Stark shift of 2,3-dimethylpyridine at 10 kV/cm

Treat 2,3-dimethylpyridine (SMILES Cc1cccnc1C) as a rigid rotor with principal axes a, b and c, ignoring nuclear spin. Its calculated dipole (B3LYP/def2-SVPD) is 0.76 D along the a axis and 2.06 D along the b axis. With no angular momentum about the field, a state is a function of the field's direction n = (x, y, z) in the frame (a, b, c). In GHz, with its rounded rotational constants, a coupling of 0.5034 per D·kV/cm and L = −i n×∇ on the unit sphere,

H = 3.18 L_x² + 2.23 L_y² + 1.33 L_z² − 3.8x − 10.4y.

Bound its lowest eigenvalue E, and how well 10 kV/cm orients the dipole. All claims are about this model, not about experiment.

Bounds, including derived ones and any figure marked "at least", are rounded outwards (lower ones down, upper ones up), and the field term's minimum is rounded down. Gaps and percentages come from the printed bounds.

The field term alone gives E ≥ −11.0725. To use the kinetic energy, take Barta's bound E ≥ min Hψ/ψ with ψ = exp(k·n). The linear part of this local energy is (3.56k_x − 3.8)x + (4.51k_y − 10.4)y, when k_z = 0, and the rest is −3.18(n×k)_x² − 2.23(n×k)_y² − 1.33(n×k)_z². Cancelling the linear part, with k ≈ (1.07, 2.31, 0), proves E ≥ −19.5, worse than before. The better choice k = (0.4, 1.1, 0) has

Hψ/ψ ≈ −2.376x − 5.439y − 1.609x² + 1.17xy − 0.213y² − 4.205z².

Add 4.205(x² + y² + z² − 1), which is zero, and complete the squares:

2.596(x + 0.2254y − 0.4577)² + 3.86(y − 0.6351)² + 0.0004z² − 6.306.

Done in exact fractions, this gives E ≥ −6.31.

From above, k = (0.6, 1.4, 0) has |⟨n⟩| = coth 2|k| − 1/(2|k|) = 0.676263, with |k| = 1.52315, and energy (0.676263/1.52315)(1.78·0.6² + 2.255·1.4² − 3.8·0.6 − 10.4·1.4). Hence E ≤ −5.229.

For a convergent ladder, keep the spherical harmonics up to J, and within the rest replace the field term by its minimum, about −11.0725. That lowers H and leaves only shell J + 1 coupled; higher shells lie above 1.33(J + 2)(J + 3) − 11.0725. At J = 0 the coupled levels solve E = −3.8²/[3(−7.51 − E)] − 10.4²/[3(−6.56 − E)], the rest of shell 1 lies at −5.66, and the bound is the least of all these.

J | lower | Ritz (upper) | gap/|E| | time
0 | −11 | 0 | 208% | 5 ms
1 | −6.4 | −4.5 | 36% | 4 ms
2 | −5.322 | −5.239 | 1.6% | 5 ms
3 | −5.2880 | −5.2860 | 0.038% | 6 ms
4 | −5.287427 | −5.287402 | 0.00047% | 8 ms
5 | −5.2874214 | −5.2874211 | 5.7×10⁻⁶% | 8 ms

So the exponentials miss E by 19% from below and 1.1% from above, and the ladder passes them at J = 2 and J = 2. Second-order perturbation theory, −(3.8²/3.56 + 10.4²/4.51)/3 = −9.35, is too low by at least 4.0. Harmonic libration about the field, with quanta 5.427 and 8.243, gives half their sum less 11.0725, or −4.238, too high by at least 1.0. Taken alone, the dipole along a gives [−1.1104, −1.1103] and the dipole along b gives [−4.7714, −4.7713]; their sum is too low by at least 0.59.

E is concave in the field, and its slope against the relative field is −√(3.8² + 10.4²)⟨cos⟩, for the angle between dipole and field. At 9.9 and 10.1 kV/cm it is at least −5.21169 and −5.36335, against at most −5.28742 midway. So (−5.21169 + 5.28742)/0.01 ≤ √(3.8² + 10.4²)⟨cos⟩ ≤ (−5.28742 + 5.36335)/0.01, and for 2,3-dimethylpyridine ⟨cos⟩ lies in [0.6839, 0.6858]. The last Ritz state has ⟨n⟩ = (0.264, 0.633, 0), uncertified, for a dipole along (0.343, 0.939, 0). The next eigenvalue of this H, 3.56 above E without a field, lies in [0.7580083, 0.7580124] by the last row's matrices, which is 6.04542 to 6.04544 above it.

Gaps and ratios use the printed bounds unless stated. Intermediate decimals and uncertified values are each rounded from full precision. The comparisons with E use the table's best bounds, which are tighter than the worked exponentials'.